Entropy of the five-colouring problem on the Shastry–Sutherland lattice

The infinite Shastry–Sutherland lattice has sites A, B, C and D in each cell (x,y). The bonds are A–B, A–B(−1,0), A–C, A–C(0,−1), A–D(−1,−1), B–C, B–D, B–D(0,−1), C–D, C–D(−1,0) and their translates, where a bare letter means cell 0. Each site has one of the colours a, b, c, d, e, and δᵢⱼ is 1 for equal colours and 0 otherwise. The Boltzmann weight has a factor (1 − δᵢⱼ) for each bond. Z sums these weights on a box of N sites with free boundaries. Bound p = lim (ln Z)/N, the entropy per site.

Bounds are rounded outwards (lower ones down, upper ones up). Gaps and percentages come from the printed numbers.

Label sublattices by y mod 3, and give the states a, b, c, d, e independent probabilities (0, 0, 0, 1, 0) on A₀, B₂, C₁ and D₀; (1/2, 1/2, 0, 0, 0) on A₁, B₀, C₂ and D₁; (0, 0, 1/2, 0, 1/2) on A₂, B₁, C₀ and D₂, which breaks no exclusion. No state has an entropy above p, so p ≥ 0.4620.

Order the sites by y, then x, then letter, and write the weight as a product of one factor W per site, which depends on that site and on a few earlier ones, its shield. Summing over the last site turns its W into a number R(shield), and so on backwards, so each site multiplies Z by between min R and max R. Moving a positive factor from some sites in one W to their translates in another leaves p unchanged, and can make R more even. Each site is numbered 0, and its shield 1, 2, … is the first k of its list, but always includes those before the semicolon, with which it interacts.
A: B(−1,0), C(0,−1), D(−1,−1); D(−1,0), D(0,−1), C(1,−1), D(1,−1), C(2,−1)
B: A, D(0,−1); D(−1,0), C(1,−1), D(1,−1), C(2,−1), D(2,−1), D(−2,0)
C: B, A, D(−1,0); D(1,−1), D(−2,0), C(1,−1), D(0,−1), C(−1,0)
D: C, B; D(1,−1), D(−1,0), C(1,−1), D(0,−1), C(2,−1), D(2,−1)
Shield states are listed up to permuting the colours. States that break an exclusion within the shield cannot occur, and are left out.

With nothing moved, only the sites that interact with site 0 matter.
A: With the exclusion already obeyed on 1–3 and 2–3, W = (1 − δ₀₁)(1 − δ₀₂)(1 − δ₀₃), so R(aab) = 3, R(abc) = 2.
B: W = (1 − δ₀₁)(1 − δ₀₂), so R(aa) = 4, R(ab) = 3.
C: With the exclusion already obeyed on 1–2, W = (1 − δ₀₁)(1 − δ₀₂)(1 − δ₀₃), so R(aba) = R(abb) = 3, R(abc) = 2.
D: With the exclusion already obeyed on 1–2, W = (1 − δ₀₁)(1 − δ₀₂), and R = 3 always.
Hence 2 × 3 × 2 × 3 ≤ e^(4p) ≤ 3 × 4 × 3 × 3, and 0.895 ≤ p ≤ 1.171.

At k = 4, move factors from 1,2 of A to 0,4 of B; 1,3 of B to 0,4 of A; 2,3 of C to 0,4 of A and 1,3 of C to 0,3 of B.
A: With the exclusion already obeyed on 1–3, 2–3 and 1–4, W = (1 − δ₀₁)(1 − δ₀₂)(1 − δ₀₃) · (2/3)^(−δ₀₄ + δ₁₂) · (5/6)^δ₀₄, so R(aabb) = R(abcb) = R(abcc) = 3×2/3 = 2, R(aabc) = 5/6 + 2×2/3 = 13/6, R(abcd) = 5/4 + 1 = 9/4.
B: With the exclusion already obeyed on 2–4, W = (1 − δ₀₁)(1 − δ₀₂) · (3/2)^(δ₀₃ + δ₀₄) · (6/5)^δ₁₃, so R(aaab) = 9/5 + 3×6/5 = 27/5, R(aabb) = 21/4, R(aabc) = 5, R(abaa) = 18/5, R(abac) = 21/5, R(abba) = 3, R(abbc) = R(abca) = 7/2, R(abcc) = 17/4, R(abcd) = 4.
C: With the exclusion already obeyed on 1–2, W = (1 − δ₀₁)(1 − δ₀₂)(1 − δ₀₃) · (2/3)^(δ₁₃ + δ₂₃), and R = 3×2/3 = 2 always.
D: With the exclusion already obeyed on 1–2 and 1–4, W = (1 − δ₀₁)(1 − δ₀₂), and R = 3 always.
Hence 2 × 3 × 2 × 3 ≤ e^(4p) ≤ 9/4 × 27/5 × 2 × 3, and 0.895 ≤ p ≤ 1.073.

At k = 5, move factors from 1,2 of A to 0,4 of B; 1,5 of A to 0,5 of B; 3,5 of A to 4,0 of D; 1,2 of B to 0,5 of A; 1,3 of B to 0,4 of A; 2,3 of C to 0,4 of A and 1,3 of C to 0,3 of B.
A: With the exclusion already obeyed on 1–3, 2–3, 1–4 and 2–5, W = (1 − δ₀₁)(1 − δ₀₂)(1 − δ₀₃) · (3/4)^(−δ₀₅ + δ₁₂) · (9/8)^(δ₁₅ + δ₃₅) · (5/6)^δ₀₄ · (3/2)^δ₀₄, so R(aabbb) = R(abcda) = R(abcdc) = 81/32, R(aabbc) = 5/2, R(aabcb) = 351/128, R(aabcc) = 5/4 + 2×3/4 = 11/4, R(aabcd) = 43/16, R(abcbd) = R(abccd) = 7/3, R(abcdd) = 8/3, R(abcde) = 31/12, and otherwise R = 9/4.
B: With the exclusion already obeyed on 2–4 and 4–5, W = (1 − δ₀₁)(1 − δ₀₂) · (4/3)^(δ₀₄ − δ₁₂) · (8/9)^δ₀₅ · (6/5)^δ₁₃ · (3/2)^δ₀₃. The 27 sums run from R(abbac) = 8/9 + 2 = 26/9 to R(abaca) = 8/5 + 2×6/5 = 4.
C: With the exclusion already obeyed on 1–2, W = (1 − δ₀₁)(1 − δ₀₂)(1 − δ₀₃) · (2/3)^(δ₁₃ + δ₂₃), and R = 3×2/3 = 2 always.
D: With the exclusion already obeyed on 1–2, 1–4 and 3–5, W = (1 − δ₀₁)(1 − δ₀₂) · (8/9)^δ₀₄, so R(ababb) = R(ababc) = R(abbba) = R(abbbc) = R(abcba) = R(abcbb) = R(abcbd) = 3, and otherwise R = 26/9.
Hence 9/4 × 26/9 × 2 × 26/9 ≤ e^(4p) ≤ 11/4 × 4 × 2 × 3, and 0.906 ≤ p ≤ 1.048.

Next, arbitrary moved factors are optimized for each side separately, the lower one by a local search. The upper bound is then the Markov entropy decomposition, which replaces the entropy per site by that of a site given its shield. Gaps are relative to Δ ≈ 0.993, the midpoint of the best bounds.
k | shield states | p ≥ | p ≤ | gap/Δ | time
2 | 8 | 0.895 | 1.171 | 28% | 0.05 s
3 | 13 | 0.922 | 1.125 | 20% | 0.06 s
4 | 32 | 0.922 | 1.059 | 14% | 0.07 s
5 | 99 | 0.949 | 1.018 | 6.9% | 0.1 s
6 | 301 | 0.980 | 1.010 | 3.0% | 0.2 s
7 | 982 | 0.985 | 1.003 | 1.8% | 0.4 s
8 | 3,776 | 0.987 | 0.999 | 1.2% | 2 s

The Bethe approximation, 1.0516, lies 5.3% of Δ above the best upper bound. At k = 6, the upper bound is 1.171 with nothing moved, no better with one-site factors, 1.020 with pairs, 1.013 with triples and 1.010 with four-site factors, as with all factors.